Ground state of 17 particles with the inverse-cube repulsion 1/r³ on a cone

17 identical classical particles lie on the cone z = ρ, ρ ≤ 1 (ρ is the distance from the z axis). Each of the 136 pairs adds v = 1/r³, with r the straight-line distance. Enclose the lowest energy E₀ over all configurations.

Bounds, including the cost of any other n, are rounded outwards (lower ones down, upper ones up). Gaps come from the printed bounds.

The tangent in r² at r = 1.46 gives v ≥ 0.8033 − 0.22612r² (rounded outwards). All points lie in a ball of squared radius 1, so Σ_pairs r² ≤ 289, and E₀ ≥ 43. A regular 17-gon at ρ = 1 has the distances 0.367, 0.722, 1.053, 1.347, 1.596, 1.79, 1.924, 1.991. Unrounded, they give v = 20.15, 2.652, 0.8568, 0.4088, 0.2460, 0.1743, 0.1405, 0.1266, so E₀ ≤ 421.

The best of 600 numerical descents (point group Cs), with its particles grouped by place on the meridian, and with distances and energies from the unrounded positions:
particles | ρ | z | azimuths φ (°) | nearest r | Σv within
1 | 0 | 0 | – | 0.76 | 0
5 | 0.538 | 0.538 | 69 141 213 284 357 | 0.632 | 24.414
11 | 1 | 1 | 0 33 65 98 131 164 196 229 262 295 327 | 0.561 | 76.631
Pairs between rows add 11.345 (1 with 2), 3.889 (1 with 3), 58.973 (2 with 3). The total, verified and rounded up, gives E₀ ≤ 175.252.

Let K(x, x′) = Σ_m K_m(s, s′) cos m(φ − φ′), s being the place on the meridian. If each K_m is a positive semidefinite form in a few functions of s, then Σ_ij K, with i = j included, is a sum of squares. Subtracting it and sharing the one-body terms among the pairs gives E₀ ≥ 136 min [v − 2K(x, x′) + W(x) + W(x′)] with W = −K(x, x)/16. With functions adapted to the trial configuration above, a semidefinite program picks K at sampled positions, and the minimum is then bounded rigorously on small cells that cover all positions. Its dual, the relaxed optimum, is a pair distribution that no configuration need have. The table gives its (uncertified) particle count and mean z in zones cut midway between the rows above. Gaps are relative to 17a|v′(a)| = 287, with a = 0.562 the median nearest distance.
functions for m = 0, 1, … | relaxed optimum | lower bound | gap | seconds
4 2 1 | 1 at 0.01, 0.06 at 0.53, 15.94 at 1 | 74 | 35% | 4.1
5 3 2 1 1 1 | 1.01 at ≈0, 3.45 at 0.49, 12.54 at 1 | 143.6 | 11% | 4.7
6 4 4 3 2 2 1 1 1 | 1 at ≈0, 4.88 at 0.54, 11.12 at 1 | 172.73 | 0.88% | 6.2
8 6 6 5 4 4 3 3 2 1 1 1 1 | 1 at ≈0, 5 at 0.54, 11 at 1 | 175.076 | 0.061% | 6.5
11 9 8 7 7 6 6 5 4 4 3 3 2 2 1 1 1 1 | 1 at ≈0, 5 at 0.54, 11 at 1 | 175.151 | 0.035% | 9.1

A harmonic costs nothing on a thin ring where its own sum vanishes. On the trial's largest row, the unrounded angles give Σ_ij cos m(φ − φ′) = 7×10⁻⁵, 1×10⁻⁹, 0, 8×10⁻⁹, 0.004, 0.01, 3×10⁻⁷, 0, 2×10⁻⁸, 0.01, 120.95, 0.01, 5×10⁻⁷, 0 for m = 1 to 14. Most of the best kernel's gap of 0.101 is lost in passing from sampled positions to whole cells.

The number n of particles with z < 0.28125 is 1 in the trial and 1 in the best kernel's relaxed optimum. Once n is fixed, pairs with two, one or no particles there can have separate minima. For n = 1 a new kernel gives 16 × 1.273405 + 120 × 1.289857 ≥ 175.157. One more kernel is made for n = 0 and one for n = 2 to 17 together (28 s in all), and each n takes the best bound from any kernel, the earlier ones included:
n | E, at least
0 | 187.979
1 | 175.157
2 | 183.915
3 | 193.921
4 to 17 | 203.252
Every ground state thus has n = 1, and any other n costs at least 8.6 more. In all, 175.157 ≤ E₀ ≤ 175.252, a gap of 0.033% against the tangent's 46%.